Density-matrix bounds for H₂Se⁺ as its Se–H bonds stretch, (7e, 6o)

The model geometry is C2v, with these bond lengths in Å: each Se–H 1.49. Angle: H1–Se–H2 92°. From there Se–H1 and Se–H2 are set to r = 1.3, 1.49, 1.8, 2.2, 2.5, 3 and 3.7 Å, the pieces moving rigidly. At each point H is the Coulomb Hamiltonian of 7 electrons in the 6 natural orbitals of a ²B₁ CASSCF/cc-pVDZ solution, with 14 inner orbitals (7 a₁, 1 a₂, 3 b₁, 3 b₂) kept full. This finite model is defined by its integrals in double precision, and its lower bounds say nothing about the continuum.

Orbitals at 1.49 Å (C2v labels; main atomic weights):
1 (a₁): Se 4s
2 (a₁): σ(Se–H); Se 4p 66%, H 1s 32%
3 (b₂): σ(Se–H); Se 4p 53%, H 1s 44%
4 (b₁): Se 4pπ
5 (b₂): σ*(Se–H); H 1s 52%, Se 4p 45%
6 (a₁): σ*(Se–H); H 1s 52%, Se 4p 29%

E(r) is H's lowest doublet eigenvalue, in millihartree (mEh) from −2400.644 hartree. The correlation energy will mean its depth below Φ, the high-spin determinant of these orbitals with most weight in that state. How do the lower bounds hold up along this path, and what do they prove about its shape?

Energy bounds are rounded outwards (lower ones down, upper ones up). The gaps and percentages that follow come from the printed numbers.

⟨H⟩ is linear in the one- and two-electron density matrices (the moments), so its minimum under conditions that every state obeys is a lower bound, here certified in interval arithmetic. The minimizing moments are called the optimum. With annihilators a, occupations n = a†a and their total N, ⟨B†B⟩ ≥ 0 for any linear combination B of monomials aa (D), a†a† (Q) or a†a (G). For aaa (T1) or a†aa (T2), the three-electron terms cancel in ⟨B†B + BB†⟩ ≥ 0. With S_z = S = 1/2, the sum rules are ⟨X(N↑ − 4)⟩ = ⟨X(N↓ − 3)⟩ = ⟨XS₊⟩ = 0 for X = 1 or a†a.

Full CI gives the trial state Ψ (²B₁), which is numerically exact, so the gaps below are the lower bounds' own slack.
r | natural occupations | weight of Φ | correlation energy | E ≤
1.3 Å | 1.99 1.98 1.98 1.00 0.03 0.02 | 0.98 | 33.8 | −1.757
1.49 Å | 1.99 1.97 1.96 1.00 0.04 0.03 | 0.96 | 41.5 | −41.798
1.8 Å | 2.00 1.93 1.92 1.00 0.08 0.07 | 0.92 | 61.3 | −1.244
2.2 Å | 2.00 1.80 1.80 1.00 0.21 0.20 | 0.79 | 104 | 81.101
2.5 Å | 2.00 1.63 1.63 1.00 0.37 0.37 | 0.60 | 152 | 123.459
3 Å | 2.00 1.32 1.32 1.00 0.69 0.68 | 0.31 | 252 | 153.157
3.7 Å | 2.00 1.11 1.11 1.00 0.89 0.89 | 0.17 | 369 | 161.746
At 3 Å and 3.7 Å, Φ is a poor reference. It may lie well above the Hartree–Fock determinant, which would make the relative gaps there look smaller.

Lower bounds, with each gap as a share of the correlation energy:
r | DQ | DQG | DQG+T1 | DQG+T1+T2
1.3 Å | −29.9 (83%) | −4.38 (7.8%) | −2.536 (2.3%) | −1.763 (0.018%)
1.49 Å | −68.2 (64%) | −44.31 (6.1%) | −42.587 (1.9%) | −41.806 (0.019%)
1.8 Å | −42.1 (67%) | −3.98 (4.5%) | −2.171 (1.5%) | −1.269 (0.041%)
2.2 Å | 6.8 (71%) | 77.27 (3.7%) | 79.963 (1.1%) | 80.977 (0.12%)
2.5 Å | 19.0 (69%) | 118.46 (3.3%) | 122.335 (0.74%) | 123.249 (0.14%)
3 Å | 0.7 (60%) | 150.24 (1.2%) | 152.799 (0.14%) | 153.079 (0.031%)
3.7 Å | −29.1 (52%) | 161.287 (0.12%) | 161.711 (0.0095%) | 161.740 (0.0016%)
mean seconds | 0.07 | 0.1 | 0.2 | 1.1

Next is the DQG optimum, uncertified. An eigenvalue is the least value of a condition's mean square over B with coefficients of norm 1 (– if above −10⁻⁵).
r | DQG gap | largest difference from Ψ's occupations | T1 eigenvalue | T2 eigenvalue | gap closed by T1
1.3 Å | 2.623 | 0.0025 | −0.0029 | −0.0048 | 70%
1.49 Å | 2.512 | 0.0033 | −0.0030 | −0.0049 | 69%
1.8 Å | 2.736 | 0.0049 | −0.0061 | −0.0098 | 66%
2.2 Å | 3.831 | 0.011 | −0.017 | −0.025 | 70%
2.5 Å | 4.999 | 0.0020 | −0.030 | −0.042 | 78%
3 Å | 2.917 | 0.035 | −0.045 | −0.068 | 88%
3.7 Å | 0.459 | 0.023 | −0.063 | −0.11 | 92%

At 1.49 Å, Ψ has the leading weights |222100⟩ 0.963, |211111⟩ 0.013, |220120⟩ 0.0071 (digits are occupations of that point's natural orbitals, in order). The DQG optimum violates T1, for example on orbitals 2 [σ(Se–H)] and 4 [Se 4pπ]. For B = a₄↓a₄↑a₂↓ (braces are anticommutators), {B†, B} = n₂↓n₄↑n₄↓ + (1−n₂↓)(1−n₄↑)(1−n₄↓) = 1 − n₂↓ − n₄↑ − n₄↓ + n₂↓n₄↑ + n₂↓n₄↓ + n₄↑n₄↓ has the rounded mean 0.0000 in Ψ, but −0.0015 in that optimum. Alone, this inequality gains next to nothing.

That optimum also violates T2, for example on orbitals 3 [σ(Se–H)] and 4 [Se 4pπ]. For B = a†₃↑a₄↓a₄↑, {B†, B} = (1−n₃↑)n₄↑n₄↓ + n₃↑(1−n₄↑)(1−n₄↓) = n₃↑ − n₃↑n₄↑ − n₃↑n₄↓ + n₄↑n₄↓ has the rounded mean 0.0000 in Ψ, but −0.0011 in that optimum. Alone, this inequality gains next to nothing.

At 2.5 Å, where the DQG gap is largest in mEh, Ψ has the leading weights |222100⟩ 0.603, |211111⟩ 0.112, |220120⟩ 0.059. The DQG optimum violates T1, for example on orbitals 2 [σ(Se–H)] and 5, 6 [σ*(Se–H)]. Take B₁ = a₅↓a₅↑a₂↓ and B₂ = a₆↓a₆↑a₂↓.
rounded mean of | Ψ | DQG
{B₁†, B₁} = n₂↓n₅↑n₅↓ + (1−n₂↓)(1−n₅↑)(1−n₅↓) = 1 − n₂↓ − n₅↑ − n₅↓ + n₂↓n₅↑ + n₂↓n₅↓ + n₅↑n₅↓ | 0.166 | 0.162
{B₂†, B₂} = n₂↓n₆↑n₆↓ + (1−n₂↓)(1−n₆↑)(1−n₆↓) | 0.017 | −0.001
{B₁†, B₂} = [n₂↓ + (1−n₂↓)]a†₅↑a†₅↓a₆↓a₆↑ = a†₅↑a†₅↓a₆↓a₆↑ | 0.044 | 0.050
The last column's −0.001 for B₂ is already impossible, and the cross term makes it worse. For B = B₁ − 3B₂, ⟨B†B + BB†⟩ = 0.162 − 9×0.001 − 6×0.050 = −0.147, against 0.055 in Ψ. Alone, this 2×2 block gives E ≥ 118.61, closing 3.0% of the gap.

That optimum also violates T2, for example on orbitals 3 [σ(Se–H)], 4 [Se 4pπ] and 5, 6 [σ*(Se–H)]. Take B₁ = a†₄↓a₆↓a₆↑, B₂ = a†₄↓a₅↓a₅↑ and B₃ = a†₄↑a₅↑a₃↑, with {B₁†, B₃} = 0.
rounded mean of | Ψ | DQG
{B₁†, B₁} = (1−n₄↓)n₆↑n₆↓ + n₄↓(1−n₆↑)(1−n₆↓) = n₄↓ − n₄↓n₆↑ − n₄↓n₆↓ + n₆↑n₆↓ | 0.128 | 0.114
{B₂†, B₂} = (1−n₄↓)n₅↑n₅↓ + n₄↓(1−n₅↑)(1−n₅↓) | 0.128 | 0.111
{B₃†, B₃} = n₃↑(1−n₄↑)n₅↑ + (1−n₃↑)n₄↑(1−n₅↑) | 0.085 | 0.067
{B₁†, B₂} = [(1−n₄↓) + n₄↓]a†₆↑a†₆↓a₅↓a₅↑ = a†₆↑a†₆↓a₅↓a₅↑ | 0.044 | 0.050
{B₂†, B₃} = −[n₅↑ + (1−n₅↑)]a†₄↑a†₅↓a₄↓a₃↑ = −a†₄↑a†₅↓a₄↓a₃↑ | −0.093 | −0.089
For B = B₁ − 2B₂ − 2B₃, the last column gives ⟨B†B + BB†⟩ = 0.114 + 4×0.111 + 4×0.067 − 4×0.050 − 8×0.089 = −0.086, against 0.060 in Ψ. Alone, this 3×3 block gives E ≥ 118.52, closing 1.2% of the gap.

At 3.7 Å, Ψ has the leading weights |222100⟩ 0.174, |211111⟩ 0.164, |220120⟩ 0.122. The DQG optimum violates T1, for example on orbitals 2, 3 [σ(Se–H)] and 5, 6 [σ*(Se–H)]. Take B₁ = a₆↓a₅↓a₃↑ and B₂ = a₆↓a₆↑a₂↓.
rounded mean of | Ψ | DQG
{B₁†, B₁} = n₃↑n₅↓n₆↓ + (1−n₃↑)(1−n₅↓)(1−n₆↓) = 1 − n₃↑ − n₅↓ − n₆↓ + n₃↑n₅↓ + n₃↑n₆↓ + n₅↓n₆↓ | 0.053 | 0.018
{B₂†, B₂} = n₂↓n₆↑n₆↓ + (1−n₂↓)(1−n₆↑)(1−n₆↓) | 0.000 | 0.001
{B₁†, B₂} = [n₆↓ + (1−n₆↓)]a†₃↑a†₅↓a₆↑a₂↓ = a†₃↑a†₅↓a₆↑a₂↓ | 0.001 | 0.054
For B = B₁ − B₂, the last column gives ⟨B†B + BB†⟩ = 0.018 + 0.001 − 2×0.054 = −0.089, against 0.051 in Ψ. Alone, this 2×2 block, the better of two tried, gives E ≥ 161.296, closing 2.0% of the gap.

One point's lower bound and another's upper bound enclose E(3.7 Å) − E(1.49 Å), which the trial energies put at 203.544.
conditions | at least | at most | width over that
DQG | 161.287 − (−41.798) = 203.085 | 161.746 − (−44.31) = 206.056 | 1.5%
DQG+T1 | 161.711 − (−41.798) = 203.509 | 161.746 − (−42.587) = 204.333 | 0.40%
DQG+T1+T2 | 161.740 − (−41.798) = 203.538 | 161.746 − (−41.806) = 203.552 | 0.0069%
DQG proves that 1.49 Å is the lowest of these points in this orbital space, whereas DQ cannot rule out 1.8 Å.